Weighted clusters for a compass–Heisenberg-type model on the kagome lattice with centred hexagons, K = (1, 1), J = −0.2

Spins 1/2 with Pauli matrices σ = (X, Y, Z) sit on the infinite kagome lattice with centred hexagons. Its 2D cell has four sites (A1 to A3, B), and A2(0,1) is A2 shifted by (0,1) cells. Each cell's twelve bonds form two symmetry classes:
class 1, K₁ = 1: x-bonds A1–A2, A1–A2(0,1), A1–A3, A1–A3(−1,1), A2–A3, A2–A3(−1,0) (making a connected net)
class 2, K₂ = 1: y-bonds A1–B, A2–B(−1,0), A3–B(0,−1); z-bonds A1–B(−1,0), A2–B(0,−1), A3–B (spokes, making a connected net)
H = Σ K σᵞᵢσᵞⱼ + J Σ σᵢ·σⱼ counts each bond once, with J = −0.2. Here γ is the bond's own axis. Bound the ground-state energy per site, e.

Bounds are rounded outwards (lower ones down, upper ones up). Unless stated otherwise, gaps and percentages come from the printed numbers.

Let k₁, k₂ be the means of ⟨σᵞσᵞ⟩ over each class and c₁, c₂ those of ⟨σ·σ⟩ over each class. Then e = 1.5 k₁ + 1.5 k₂ − 0.3 c₁ − 0.3 c₂. A symmetry that permutes the bonds' axes permutes X, Y and Z with them, by a rotation that includes time reversal if the permutation is odd. One bond is diagonal in Bell states, with levels −0.4, −1.2, 0.8, 0.8. Term by term, e ≥ −3 × 1.2 = −3.6000.

Any state bounds e from above. These repeat a unit along the given cell vectors, perhaps with commuting or disjoint gates on top, so that interval arithmetic can evaluate them on the infinite lattice.
optimized unit | repeated by | e ≤
twelve unentangled spins | (1,1) (1,−2) | −0.7798
twelve spins with 36 commuting gates exp(−iθSᶻSᶻ), one a bond, in local axes | (1,1) (1,−2) | −1.0056
one 16-site cluster | (2,0) (0,2) | −0.9541
one 16-site cluster joined by three 4-site gates | (2,0) (0,2) | −1.0183

For Anderson's cluster bound, spread one cell's total couplings, 6 for k₁, 6 for k₂, −1.2 for c₁ and −1.2 for c₂, over the matching terms in a cluster, to make an operator W. Averaged over its symmetry copies, ⟨W⟩ = 4e in the ground state, so e ≥ λ/4 for its lowest eigenvalue λ. The weights can be tuned, and other terms added with weights that cancel over equivalent places, since neither changes that average. These are six of 50 clusters tried with tuned weights, each the best trade-off of bound and simplicity in its size range, except III, picked as a weaker contrast:
I, a class-1 triangle with two of its nine neighbours: A1, A2, A3, B(−1,0), B(0,−1)
II, A1 with its six neighbours: A1, B, B(−1,0), A2, A3, A2(0,1), A3(−1,1)
III, B with its six neighbours: B, A1, A3, A1(1,0), A2(1,0), A2(0,1), A3(0,1)
IV, A1 with its six neighbours and two further sites: A1, B, B(−1,0), A2, A3, A2(0,1), A3(−1,1), B(0,−1), B(−1,1)
V, A1 with its six neighbours and four further sites: A1, A2, A3, B(−1,0), A3(−1,1), A2(0,1), B, B(−1,1), A2(−1,1), A1(−1,1), B(0,−1)
VI, A1 with its six neighbours and five further sites: A1, A2, A3, B(−1,0), A3(−1,1), A2(0,1), B, B(−1,1), A2(−1,1), A1(−1,1), B(0,−1), A3(−1,0)

The table has certified lower bounds on e, with the number of free weights in brackets. The gap is from a row's best bound to the best trial state's energy, relative to that energy's magnitude, 1.0183.
cluster | sites | bonds by class | equal weights | tuned weights | added pair terms | added four-site terms | gap | seconds
I | 5 | 3+4 | −1.3114 | −1.2553 (4) | −1.2375 (9) | −1.2140 (19) | 19% | 0.1
II | 7 | 6+6 | −1.3455 | −1.1646 (4) | −1.1395 (9) | −1.1134 (19) | 9.3% | 0.3
III | 7 | 6+6 | −1.5365 | none free | none free | none free | 51% | <0.1
IV | 9 | 6+10 | −1.1894 | −1.1315 (6) | −1.1108 (18) | not run | 9.1% | 0.4
V | 11 | 9+12 | −1.2023 | −1.1068 (38) | −1.0873 (152) | not run | 6.8% | 45
VI | 12 | 10+13 | −1.2413 | −1.1036 (42) | not run | not run | 8.4% | 10
On V, tuned weights close 52% of the gap from −1.2023 and added pair terms 11%. The 5 sites of I beat the 7 of III by 0.3225.

Number the sites of IV from 1 to 9. Each row's terms share its weight evenly.
for | terms | equal weight | mean in a ground state of that W | tuned weight
k₁ | 1–4, 1–5, 1–6, 1–7 | 4 | −0.413 | 4.57
k₁ | 4–5, 6–7 | 2 | −0.063 | 1.43
k₂ | 1–2, 1–3 | 1.2 | −0.029 | 2.77
k₂ | 2–5, 2–6, 3–4, 3–7 | 2.4 | −0.657 | 1.95
k₂ | 4–8, 5–8, 6–9, 7–9 | 2.4 | −0.430 | 1.28
c₁ | 1–4, 1–5, 1–6, 1–7 | −0.8 | 0.266 | −1.04
c₁ | 4–5, 6–7 | −0.4 | 0.263 | −0.16
c₂ | 1–2, 1–3 | −0.24 | −0.588 | −0.46
c₂ | 2–5, 2–6, 3–4, 3–7 | −0.48 | 0.305 | −0.53
c₂ | 4–8, 5–8, 6–9, 7–9 | −0.48 | 0.028 | −0.21
Equal weights let k₂ be −0.657 on 2–5 but −0.029 on the equivalent 1–2. Tuning gives these two terms the weights 0.49 and 1.4, and both means become −0.479 in a mixture of the tuned W's lowest states. With these rounded weights, interval Cholesky factorization proves W ≥ −4.5261, so e ≥ −1.1316. The table's −1.1315 comes from a separate certificate, with the weights tuned to seven decimals.

That optimum still tells apart operators that the lattice makes equivalent. Added terms equalize the sets (a), (b) and (c) in turn, each the best of up to four tried, using five of the twelve further free weights.
set | added terms | mean just before its turn | weight
(a) | Y₁Y₈, Y₁Y₉, Z₁Z₈, Z₁Z₉ | −0.257 | 0.501
(a) | Y₂Y₄, Y₂Y₇, Z₃Z₅, Z₃Z₆ | −0.440 | −0.706
(a) | Y₃Y₅, Y₃Y₆, Z₂Z₄, Z₂Z₇ | −0.332 | 0.205
(b) | Y₂Y₃, Z₂Z₃ | 0.183 | −0.355
(b) | Y₂Y₈, Y₂Y₉, Z₃Z₈, Z₃Z₉ | 0.337 | 0.309
(b) | Y₃Y₈, Y₃Y₉, Z₂Z₈, Z₂Z₉ | 0.259 | 0.046
(c) | X₁X₈, X₁X₉ | −0.096 | 0.106
(c) | X₂X₄, X₃X₅, X₃X₆, X₂X₇ | −0.165 | −0.106
The ten earlier weights are now 4.821, 1.179, 3.543, 1.622, 0.835, −1.185, −0.015, −0.468, −0.574, −0.158. With this rounding, W ≥ −4.4558, so e ≥ −1.1140, a gain of 0.0176. With unrounded weights, the three steps bring 56.5%, 38.1% and 5.4% of the gain. The table's −1.1108 comes from a separate certificate, with all 18 free weights tuned to seven decimals.

The best lower bound is the table's entry for V with added pair terms, whose certificate isn't printed. So −1.0873 ≤ e ≤ −1.0183, which is 0.2385 to 0.3075 below the unentangled state's −0.7798. Diagonalizing 16 sites with periods (2,−2) (1,1) gives an uncertified −1.0403.
uncertified mean | optimum of cluster V | best trial state | difference × coefficient in e
k₁ | −0.2681 | −0.2305 | 0.0564
k₂ | −0.4716 | −0.4611 | 0.0158
c₁ | 0.4535 | 0.7806 | −0.0981
c₂ | −0.5279 | −0.8437 | 0.0947
The last column adds up to 0.0688, which differs from cluster V's gap of 0.0690 owing to rounding.

Retuning cluster V, without added terms, at other values of J gives these bounds, beside its uncertified means:
J | e ≥ | k₁ | k₂ | c₁ | c₂
−0.8 | −1.9173 | −0.17 | 0.26 | 0.90 | 0.81
−0.6 | −1.4465 | −0.19 | 0.05 | 0.79 | 0.58
−0.4 | −1.1732 | −0.25 | −0.35 | 0.58 | −0.12
0 | −1.2041 | −0.27 | −0.53 | −0.27 | −0.53
0.2 | −1.5619 | −0.28 | −0.48 | −0.67 | −0.72
0.6 | −2.4662 | −0.29 | −0.42 | −0.75 | −0.82
Used as a trial state at another J, the original ground state has energy e + (1.5 c₁ + 1.5 c₂)(J + 0.2), which can't be below that row's bound. Since e ≤ −1.0183, J = 0 gives 1.5 c₁ + 1.5 c₂ ≥ (−1.2041 + 1.0183)/0.2 ≥ −0.929 and J = −0.4 gives 1.5 c₁ + 1.5 c₂ ≤ (−1.1732 + 1.0183)/(−0.2) ≤ 0.775.